A correlation in the Ising ferromagnet in a field on a two-dimensional net with coordination 5 and 6

The infinite net has sites A, B and C in each cell (x,y). The bonds are A–A(1,0), A–B, A–B(−1,0), A–B(0,−1), B–C, B–C(−1,0), B–C(0,−1), C–C(1,0) and their translates, where a bare letter means cell 0. Each site has a spin + or −, and δᵢⱼ is 1 for equal spins and 0 otherwise, while uᵢ is 1 for + and 0 for −. The Boltzmann weight has a factor (3/2)^δᵢⱼ for each bond and (5/3)^uᵢ for each site. Up to a shift of the energy's zero, that is H = −ΣJσᵢσⱼ − hΣσᵢ with βJ = 0.203 and βh = 0.255. Bound ⟨δᵢⱼ⟩ on sites A and B(−1,0), averaged over the lattice's symmetries, in any periodic Gibbs state.

Bounds are rounded outwards (lower ones down, upper ones up), and the gaps between them come from the printed numbers.

Averaging over lattice symmetries keeps a state Gibbs. In a Gibbs state any finite set of free sites has Boltzmann probabilities given its boundary (the Dobrushin–Lanford–Ruelle equations), but the boundary's distribution is unknown. So any quantity's average lies between its least and greatest conditional mean, and terms that average to zero by symmetry may be added to it first. The tables give these conditional means, with one boundary state for each distinct row of means, and in each ⟨X⟩ is the wanted average.

Let site 0 = B be free, with the boundary 1 = A, 2 = A(1,0), 3 = A(0,1), 4 = C, 5 = C(−1,0), 6 = C(0,−1). Take X = (δ₀₁ + δ₀₂ + δ₀₄ + δ₀₅)/4, Y = (u₁ + u₂ + u₄ + u₅)/4 and V = (u₃ + u₆)/2. By symmetry ⟨Y⟩ = ⟨V⟩.
boundary | odds +:− | X | Y | V | X − (1/17)(Y − V) | X + (1/9)(Y − V)
++++++ | 1215:64 | 1215/1279 | 1 | 1 | 0.950 | 1215/1279
+++++− | 135:16 | 135/151 | 1 | 1/2 | 0.865 | 0.9496
++++−+ | 135:16 | 421/604 | 3/4 | 1 | 0.712 | 0.669
++++−− | 15:4 | 49/76 | 3/4 | 1/2 | 0.630 | 0.673
+++−−+ | 15:4 | 1/2 | 1/2 | 1 | 0.529 | 0.444
+++−−− | 5:3 | 1/2 | 1/2 | 1/2 | 0.500 | 0.500
++−++− | 15:4 | 15/19 | 1 | 0 | 0.731 | 0.901
++−+−− | 5:3 | 9/16 | 3/4 | 0 | 0.518 | 0.646
++−−−− | 20:27 | 1/2 | 1/2 | 0 | 8/17 | 0.556
+−+−−+ | 5:3 | 7/16 | 1/4 | 1 | 0.482 | 0.354
+−+−−− | 20:27 | 101/188 | 1/4 | 1/2 | 0.552 | 0.509
+−−−−− | 80:243 | 0.626 | 1/4 | 0 | 0.611 | 0.654
−−+−−+ | 20:27 | 27/47 | 0 | 1 | 0.633 | 0.463
−−+−−− | 80:243 | 243/323 | 0 | 1/2 | 0.782 | 0.697
−−−−−− | 320:2187 | 0.872 | 0 | 0 | 0.872 | 0.872
X − (1/17)(Y − V) is least at ++−−−−, so ⟨X⟩ ≥ 8/17. X + (1/9)(Y − V) is greatest at ++++++, so ⟨X⟩ ≤ 1215/1279.

Let site 0 = A be free, with the boundary 1 = A(1,0), 2 = A(−1,0), 3 = B, 4 = B(−1,0), 5 = B(0,−1). Take X = (δ₀₃ + δ₀₄)/2, Y = (u₃ + u₄)/2, V = u₅ and W = (δ₁₃ + δ₂₄)/2. By symmetry ⟨Y⟩ = ⟨V⟩ and ⟨X⟩ = ⟨W⟩.
boundary | odds +:− | X | Y | V | W | X − (1/8)(Y − V) + (1/23)(X − W) | X − (3/10)(Y − V) + (2/11)(X − W)
+++++ | 405:32 | 405/437 | 1 | 1 | 1 | 0.924 | 4391/4807
++++− | 45:8 | 45/53 | 1 | 0 | 1 | 0.717 | 0.522
+++−+ | 45:8 | 1/2 | 1/2 | 1 | 1/2 | 0.563 | 0.650
+++−− | 5:2 | 1/2 | 1/2 | 0 | 1/2 | 0.438 | 0.350
++−−+ | 5:2 | 2/7 | 0 | 1 | 0 | 0.423 | 0.638
++−−− | 10:9 | 9/19 | 0 | 0 | 0 | 0.494 | 0.560
+−+++ | 45:8 | 45/53 | 1 | 1 | 1/2 | 0.864 | 0.913
+−++− | 5:2 | 5/7 | 1 | 0 | 1/2 | 0.599 | 0.453
+−+−+ | 5:2 | 1/2 | 1/2 | 1 | 1 | 0.541 | 0.559
+−+−− | 10:9 | 1/2 | 1/2 | 0 | 1 | 153/368 | 0.259
+−−++ | 5:2 | 1/2 | 1/2 | 1 | 0 | 0.584 | 0.741
+−−+− | 10:9 | 1/2 | 1/2 | 0 | 0 | 0.459 | 0.441
+−−−+ | 10:9 | 9/19 | 0 | 1 | 1/2 | 0.598 | 0.769
+−−−− | 40:81 | 81/121 | 0 | 0 | 1/2 | 0.677 | 0.700
−−+++ | 5:2 | 5/7 | 1 | 1 | 0 | 0.745 | 0.844
−−++− | 10:9 | 10/19 | 1 | 0 | 0 | 0.424 | 0.322
−−−−+ | 40:81 | 81/121 | 0 | 1 | 1 | 0.780 | 0.909
−−−−− | 160:729 | 729/889 | 0 | 0 | 1 | 0.812 | 0.787
X − (1/8)(Y − V) + (1/23)(X − W) is least at +−+−−, so ⟨X⟩ ≥ 153/368. X − (3/10)(Y − V) + (2/11)(X − W) is greatest at +++++, so ⟨X⟩ ≤ 4391/4807.

Using every such identity gives a linear program for the boundary states' probabilities. Each row below adds one set of free sites, which replaces any that it contains. Gaps are relative to |⟨δᵢⱼ⟩ − 1/2|, the distance from random states, which is 0.316 at the last row's midpoint.
region added | unknowns | ⟨δᵢⱼ⟩ ≥ | ⟨δᵢⱼ⟩ ≤ | gap | time
each single site | 44 | 0.763 | 0.865 | 32% | 0.02 s
A, A(1,0) | 96 | 0.795 | 0.855 | 19% | 0.02 s
B(−1,0), A | 328 | 0.807 | 0.822 | 4.7% | 0.08 s
B(0,−1), A | 600 | 0.809 | 0.821 | 3.8% | 0.3 s
B(−1,0), C(−1,0), A | 616 | 0.8104 | 0.8193 | 2.8% | 0.3 s
A, A(1,0), A(2,0) | 816 | 0.8122 | 0.8189 | 2.1% | 0.5 s
B(−1,0), C(−1,0), A, B | 832 | 0.8125 | 0.8186 | 1.9% | 0.5 s
C(−1,0), A, B, C, A(1,0) | 1,936 | 0.8139 | 0.8181 | 1.3% | 6 s

In row 4, the range is [0.407, 0.885] from one region and its own symmetries alone, [0.702, 0.846] with identities between single sites and [0.806, 0.825] with those between pairs. The largest shifts, in total variation, that each neighbour alone can cause in a site's distribution sum to as much as 6×75/376 ≈ 1.20, so Dobrushin's criterion does not apply. With the weight (3/2)^(δᵢⱼ) changed to w^(δᵢⱼ), row 4 gives [0.590, 0.597] at w = 8/7, [0.647, 0.661] at w = 5/4, [0.939, 0.966] at w = 2 and [0.626, 0.997] at w = 3.